Temple's inequality for Rydberg atoms with blockade on a triangle with three tails

The bonds ⟨ij⟩ are 1–2, 1–3, 1–4, 2–3, 2–5, 3–6. Each atom is 0 or 1 (excited, at energy δ), and bonded atoms are never both excited. Each allowed flip has amplitude −g. Enclose the lowest eigenvalue E₀ for
  (a) g = 3; δ = −3 on sites 1, 2, 3 and −2 elsewhere
  (b) g = 1; δ = 4
  (c) g = 3 on sites 1, 2, 3 and 1 elsewhere; δ = 4 on sites 1, 2, 3 and −2 elsewhere

Bounds on energies and overlaps are rounded outwards (lower ones down, upper ones up). Percentages come from the rounded numbers as printed.

(a) No off-diagonal element is positive, so by Perron–Frobenius some ground state is nonnegative and has every symmetry. Up to the site permutations (1 2 3)(4 5 6) and (1 2)(4 5), the amplitudes (with their weights) are ψ₁ on 000000 (1), ψ₂ on 100000 (3), ψ₃ on 000100 (3), ψ₄ on 100010 (6), ψ₅ on 000110 (3), ψ₆ on 100011 (3), ψ₇ on 000111 (1). The weight w counts the configurations that share an amplitude. H is symmetric for the squared norm Σ wψ², and ⟨H⟩ = Σ wψ(Hψ)/Σ wψ². On the amplitudes, H acts as
  (Hψ)₁ = −9ψ₂ − 9ψ₃
  (Hψ)₂ = −3ψ₁ − 3ψ₂ − 6ψ₄
  (Hψ)₃ = −3ψ₁ − 2ψ₃ − 6ψ₄ − 6ψ₅
  (Hψ)₄ = −3ψ₂ − 3ψ₃ − 5ψ₄ − 3ψ₆
  (Hψ)₅ = −6ψ₃ − 4ψ₅ − 3ψ₆ − 3ψ₇
  (Hψ)₆ = −6ψ₄ − 3ψ₅ − 7ψ₆
  (Hψ)₇ = −9ψ₅ − 6ψ₇

Delete row and column 3. What is left maps (2, 2, 2, 2, 3, 3) to (−18, −24, −25, −26, −39, −36), so none of its levels is below the smallest entry-by-entry ratio of the second vector to the first (Barta). By interlacing, the second level of these equations is at least β = −13. Then ⟨(H − E₀)(H − β)⟩ ≥ 0 gives E₀ ≥ ⟨H⟩ − σ²/(β − ⟨H⟩), for a state of variance σ² with ⟨H⟩ < β (Temple), while E₀ ≤ ⟨H⟩.

ψ = (3, 2, 3, 2, 3, 3, 3) has Hψ = (−45, −27, −45, −34, −48, −42, −45), and
  ⟨ψ|ψ⟩ = 9 + 12 + 27 + 24 + 27 + 27 + 9 = 135
  ⟨ψ|Hψ⟩ = −135 − 162 − 405 − 408 − 432 − 378 − 135 = −2055
  ⟨Hψ|Hψ⟩ = 2025 + 2187 + 6075 + 6936 + 6912 + 5292 + 2025 = 31452
So ⟨H⟩ = −2055/135 = −137/9 ≤ −15.2222 and σ² = 31452/135 − (2055/135)² ≈ 1.2617. In terms of the three sums, Temple's bound is (β⟨ψ|Hψ⟩ − ⟨Hψ|Hψ⟩)/(β⟨ψ|ψ⟩ − ⟨ψ|Hψ⟩), so E₀ ≥ [−13·(−2055) − 31452]/[−13·135 + 2055] = −15.79.

ψ = (13, 8, 14, 10, 14, 12, 14) has Hψ = (−198, −123, −211, −152, −218, −186, −210), and
  ⟨ψ|ψ⟩ = 169 + 192 + 588 + 600 + 588 + 432 + 196 = 2765
  ⟨ψ|Hψ⟩ = −2574 − 2952 − 8862 − 9120 − 9156 − 6696 − 2940 = −42300
  ⟨Hψ|Hψ⟩ = 39204 + 45387 + 133563 + 138624 + 142572 + 103788 + 44100 = 647238
So ⟨H⟩ = −42300/2765 = −8460/553 ≤ −15.2983 and σ² = 647238/2765 − (42300/2765)² ≈ 0.0423. Then E₀ ≥ [−13·(−42300) − 647238]/[−13·2765 + 42300] ≥ −15.3168. This state's squared overlap with the ground state is at least (β − ⟨H⟩)/(β − E₀) (Eckart), and so by the lower bound at least 0.992.

Hence −15.3168 ≤ E₀ ≤ −15.2983, a gap of 0.22% of the trial energy's depth below the best unsymmetrized configuration (at −7). Numerically (uncertified) E₀ ≈ −15.3015, so the lower bound has 83% of the slack.

(b) Now
  (Hψ)₁ = −3ψ₂ − 3ψ₃
  (Hψ)₂ = −ψ₁ + 4ψ₂ − 2ψ₄
  (Hψ)₃ = −ψ₁ + 4ψ₃ − 2ψ₄ − 2ψ₅
  (Hψ)₄ = −ψ₂ − ψ₃ + 8ψ₄ − ψ₆
  (Hψ)₅ = −2ψ₃ + 8ψ₅ − ψ₆ − ψ₇
  (Hψ)₆ = −2ψ₄ − ψ₅ + 12ψ₆
  (Hψ)₇ = −3ψ₅ + 12ψ₇

Delete row and column 1. What is left maps (1, 2, 1, 1, 1, 1) to (2, 4, 4, 2, 9, 9), so β = 2.

ψ = (4, 1, 1, 0, 0, 0, 0) has Hψ = (−6, 0, 0, −2, −2, 0, 0), and
  ⟨ψ|ψ⟩ = 16 + 3 + 3 = 22
  ⟨ψ|Hψ⟩ = −24
  ⟨Hψ|Hψ⟩ = 36 + 24 + 12 = 72
So ⟨H⟩ = −24/22 = −12/11 ≤ −1.0909 and σ² = 72/22 − (24/22)² ≈ 2.0826. Then E₀ ≥ [2·(−24) − 72]/[2·22 + 24] = −30/17 ≥ −1.7648.

ψ = (16, 3, 4, 1, 1, 0, 0) has Hψ = (−21, −6, −4, 1, 0, −3, −3), and
  ⟨ψ|ψ⟩ = 256 + 27 + 48 + 6 + 3 = 340
  ⟨ψ|Hψ⟩ = −336 − 54 − 48 + 6 = −432
  ⟨Hψ|Hψ⟩ = 441 + 108 + 48 + 6 + 27 + 9 = 639
So ⟨H⟩ = −432/340 = −108/85 ≤ −1.2705 and σ² = 639/340 − (432/340)² ≈ 0.2650. Then E₀ ≥ [2·(−432) − 639]/[2·340 + 432] = −1503/1112 ≥ −1.3517. This state's squared overlap with the ground state is at least 0.975.

Hence −1.3517 ≤ E₀ ≤ −1.2705, a gap of 6.4% of the trial energy's depth below the best unsymmetrized configuration (at 0). Numerically E₀ ≈ −1.2983, so the lower bound has 66% of the slack.

(c) Now
  (Hψ)₁ = −9ψ₂ − 3ψ₃
  (Hψ)₂ = −3ψ₁ + 4ψ₂ − 2ψ₄
  (Hψ)₃ = −ψ₁ − 2ψ₃ − 6ψ₄ − 2ψ₅
  (Hψ)₄ = −ψ₂ − 3ψ₃ + 2ψ₄ − ψ₆
  (Hψ)₅ = −2ψ₃ − 4ψ₅ − 3ψ₆ − ψ₇
  (Hψ)₆ = −2ψ₄ − 3ψ₅
  (Hψ)₇ = −3ψ₅ − 6ψ₇

Delete row and column 5. What is left maps (5, 2, 4, 2, 1, 1) to (−30, −11, −25, −11, −4, −6), so β = −25/4.

ψ = (1, 0, 2, 1, 3, 1, 4) has Hψ = (−6, −5, −17, −5, −23, −11, −33), and
  ⟨ψ|ψ⟩ = 1 + 12 + 6 + 27 + 3 + 16 = 65
  ⟨ψ|Hψ⟩ = −6 − 102 − 30 − 207 − 33 − 132 = −510
  ⟨Hψ|Hψ⟩ = 36 + 75 + 867 + 150 + 1587 + 363 + 1089 = 4167
So ⟨H⟩ = −510/65 = −102/13 ≤ −7.8461 and σ² = 4167/65 − (510/65)² ≈ 2.5456. Then E₀ ≥ [−(25/4)·(−510) − 4167]/[−(25/4)·65 + 510] = −3918/415 ≥ −9.4410.

ψ = (3, 1, 5, 2, 7, 3, 10) has Hψ = (−24, −9, −39, −15, −57, −25, −81), and
  ⟨ψ|ψ⟩ = 9 + 3 + 75 + 24 + 147 + 27 + 100 = 385
  ⟨ψ|Hψ⟩ = −72 − 27 − 585 − 180 − 1197 − 225 − 810 = −3096
  ⟨Hψ|Hψ⟩ = 576 + 243 + 4563 + 1350 + 9747 + 1875 + 6561 = 24915
So ⟨H⟩ = −3096/385 ≤ −8.0415 and σ² = 24915/385 − (3096/385)² ≈ 0.0476. Then E₀ ≥ [−(25/4)·(−3096) − 24915]/[−(25/4)·385 + 3096] ≥ −8.0682. This state's squared overlap with the ground state is at least 0.985.

Hence −8.0682 ≤ E₀ ≤ −8.0415, a gap of 1.3% of the trial energy's depth below the best unsymmetrized configuration (at −6). Numerically E₀ ≈ −8.0514, so the lower bound has 63% of the slack.